The best shape of cluster for the attractive Hubbard model on a two-dimensional net with 10-rings and four sites per cell at n = 7/8

Spin-½ electrons move on an infinite two-dimensional lattice with sites A, B, C and D in each cell. Each cell's bonds, with the far end's cell offset in brackets, are of three types:
  α: A–C, B–D
  β: A–D
  γ: B–C(1,0), B–C(0,1)
Coordination numbers are 2 for A and D, and 3 for B and C.

  H = −Σ_bonds t T_ij + Σ_sites U d_i,

with T_ij = Σ_σ (c†_iσ c_jσ + h.c.), n_i = n_i↑ + n_i↓ and d_i = n_i↑ n_i↓. Here t = 1 and U = −8. There are n = 7/8 electrons per site, or 7/2 per cell, and e is the ground-state energy per site.

Which of these clusters of seven sites gives the highest lower bound on e? Sites are named by position, so B10 is site B of cell (1,0).
  (a) A02 B02 D02 B11 C12 B20 C21
  (b) A01 B01 D01 B10 C11 A20 C20
  (c) A01 B01 C01 D01 B10 C11 C20
  (d) A01 B01 D01 B10 A11 C11 C20
  (e) A01 B01 D01 C02 B10 D10 C11
  (f) A01 B01 C01 D01 B10 D10 C11
  (g) A01 B01 D01 B10 D10 A11 C11
  (h) A00 B00 D00 A01 C01 A10 C10
  (i) A01 B01 D01 A10 B10 D10 C11

Bounds are rounded outwards (lower ones down, upper ones up). Gaps come from the printed numbers.

Averaging a ground state over the lattice's symmetries keeps its energy and gives equivalent terms equal means. The equivalent sites are A ~ D and B ~ C. So if a cluster operator h has the same total coefficient, for each type of term, as one cell of H − μ Σ n_i, then 4e − 3.5μ = ⟨h⟩, which is at least the lowest level λ of h over all sectors of particle number and Sᶻ. Each bound has its own best μ, and a cluster's means refer to a mixture of the lowest states of h with the right density. A cell has two α bonds, one β bond and two γ bonds, so with the sites numbered as listed, equal weights are:
cluster | bonds | shape | weight of a bond (α, β, γ) | of a site (A, B)
(a) | α 23, β 13, γ 25 45 47 67 | path | 2, 1, 1/2 | 1, 2/5
(b) | α 23 67, β 13, γ 25 45 47 | path | 1, 1, 2/3 | 2/3, 1/2
(c) | α 13 24, β 14, γ 26 56 57 | path | 1, 1, 2/3 | 1, 2/5
(d) | α 23 56, β 13, γ 26 46 47 | tree | 1, 1, 2/3 | 2/3, 1/2
(e) | α 23 56, β 13, γ 24 27 57 | tree | 1, 1, 2/3 | 2/3, 1/2
(f) | α 13 24 56, β 14, γ 27 57 | path | 2/3, 1, 1 | 2/3, 1/2
(g) | α 23 45 67, β 13, γ 27 47 | tree | 2/3, 1, 1 | 1/2, 2/3
(h) | α 23 45 67, β 13, γ 25 27 | tree | 2/3, 1, 1 | 1/2, 2/3
(i) | α 23 56, β 13 46, γ 27 57 | path | 1, 1/2, 1 | 1/2, 2/3

Upper bounds come from trial states. Uncorrelated sites, filled at random so as to minimize just the on-site terms, have energy −3.5. A BCS state (on-site pair amplitudes up to 0.46, densities that differ by up to 0.77 on equivalent sites) gives e ≤ −3.7992. Separate strips holding 19/20 of the bonds, in matrix-product states of bond dimension 120, give e ≤ −3.8358. A gap is the distance from a lower bound to −3.8358, relative to the energy −3.5 + 3.8358 = 0.3358 gained over the uncorrelated sites.

Each bound is at its best μ. N lists the particle numbers in one optimal mixture, with uncertified probabilities.
cluster | equal weights | optimized weights | gap | N | seconds
(a) | −4.2435 | −4.0209 | 55% | 6 (0.84), 7 (0.06), 8 (0.10) | 1
(b) | −4.1231 | −4.0205 | 55% | 6 (0.91), 7 (0.01), 8 (0.08) | 1
(c) | −4.0905 | −4.0080 | 51% | 6 (0.867), 8 (0.131), others (0.002) | 1
(d) | −4.1147 | −3.9603 | 37% | 6 (0.89), 7 (0.07), 8 (0.04) | 1
(e) | −4.1108 | −3.9405 | 31% | 5 (0.048), 6 (0.877), 8 (0.074), others (0.001) | 2
(f) | −4.1106 | −4.0079 | 51% | 6 (0.89), 7 (0.04), 8 (0.07) | 1
(g) | −4.0913 | −3.9615 | 37% | 6 (0.926), 7 (0.038), 8 (0.036) | 1
(h) | −4.0994 | −3.9365 | 30% | 6 (0.92), 8 (0.08) | 0.9
(i) | −4.0859 | −4.0134 | 53% | 6 (0.96), 8 (0.04) | 0.7

Cluster (h) is best after optimization, while with equal weights (i) is best. Reweighting helps (a) most, by 0.2226.

The weights of (a), at μ = −4.19, round to
  h = −2 T_23 − T_13 − 1.21 T_25 − 0.54 T_45 − 0.21 T_47 − 0.04 T_67 − 16 d_3 − 9.17 d_2 − 1.84 d_4 − 4.55 d_5 + 0.01 d_6 − 0.45 d_7 + 0.07 n_1 + 8.31 n_3 + 4.84 n_2 + 0.94 n_4 + 2.36 n_5 − 0.01 n_6 + 0.25 n_7.
With 0, 1, 2, … electrons the lowest levels are about 0.00, −0.06, −1.10, −1.12, −1.389, −1.405, −1.420, −1.418, −1.417, −1.26, −1.25, −0.71, −0.60, 1.30, 1.52. The proved minimum gives e ≥ [−1.4196 − 4.19 × 3.5]/4 ≥ −4.0212. A separate certificate, not shown, has less rounded coefficients, and its own minimum over all particle numbers gives −4.0209.

The weights of (e), at μ = −4.21, round to
  h = −2 T_23 − T_13 − 0.87 T_24 − T_27 − 0.13 T_57 − 0.84 d_1 − 15.16 d_3 − 13.79 d_2 − 0.45 d_4 + 0.03 d_5 − 1.79 d_7 + 0.55 n_1 + 7.87 n_3 + 7.19 n_2 + 0.28 n_4 + 0.95 n_7.
The levels are about 0.00, −0.02, −0.96, −0.98, −1.028, −1.030, −1.030, −1.030, −1.027, −0.96, −0.91, −0.41, −0.36, 1.62, 1.68. The proved minimum gives e ≥ [−1.0298 − 4.21 × 3.5]/4 = −3.9412. A separate certificate with less rounded coefficients gives −3.9405.

For (h), at μ = −4.19, h is the sum over rows of the coefficient times the average of the operators.
operators | equal share | mean at equal shares (uncertified) | optimized coefficient, rounded
T_ij on α bonds, total −2:
  T_23 | 1/3 | 0.35 | −1.79
  T_45, T_67 | 2/3 | 0.74 | −0.21
d_i on A and D, total −16:
  d_1 | 1/4 | 0.40 | −0.69
  d_3 | 1/4 | 0.44 | −15.2
  d_4, d_6 | 1/2 | 0.23 | −0.11
d_i on B and C, total −16:
  d_2 | 1/3 | 0.30 | −13.02
  d_5, d_7 | 2/3 | 0.50 | −2.98
n_i on A and D, total 8.38:
  n_1 | 1/4 | 0.94 | 0.49
  n_3 | 1/4 | 1.05 | 7.84
  n_4, n_6 | 1/2 | 0.51 | 0.05
n_i on B and C, total 8.38:
  n_2 | 1/3 | 0.75 | 6.78
  n_5, n_7 | 2/3 | 1.12 | 1.6
The terms that leave no choice add −T_13 − 2(T_25 + T_27)/2.
The levels are about 0.00, 0.002, −0.94, −0.94, −1.045, −1.03, −1.081, −1.058, −1.083, −0.98, −0.99, −0.35, −0.36, 1.51, 1.52. The proved minimum gives e ≥ [−1.0834 − 4.19 × 3.5]/4 = −3.9371. A separate certificate with less rounded coefficients gives −3.9365. Equal weights let ⟨n_3⟩ exceed ⟨n_4⟩ by 0.54, and the optimum brings both to about 0.91.

The gap 0.1007 of (h) splits among the terms of H by the difference of their uncertified means:
term | coefficient per site | mean in the bound | in the best trial state | part of the gap
T_ij on α bonds | −0.5 | 0.6068 | 0.4449 | 0.081
T_ij on β bonds | −0.25 | 0.8030 | 0.6570 | 0.037
T_ij on γ bonds | −0.5 | 0.7080 | 0.4696 | 0.119
d_i on A and D | −4 | 0.4108 | 0.4411 | −0.121
d_i on B and C | −4 | 0.3587 | 0.3625 | −0.015

Two shapes can share H, each adding its own λ. Pairing (h) with (a), (b), (c), (d), (e), (f), (g) or (i) gains nothing at this precision.

Result: −3.9365 ≤ e ≤ −3.8358, a gap of 30%. The lower bound comes from the separate certificate for cluster (h). The best mean-field energy found, −3.7992, is too high by 0.0366 to 0.1373.

With U tripled, the optimized bounds become (a) −10.6841, (b) −10.6840, (c) −10.6822, (d) −10.6498, (e) −10.6439, (f) −10.6820, (g) −10.6500, (h) −10.6431 and (i) −10.6823, so the lead is unchanged.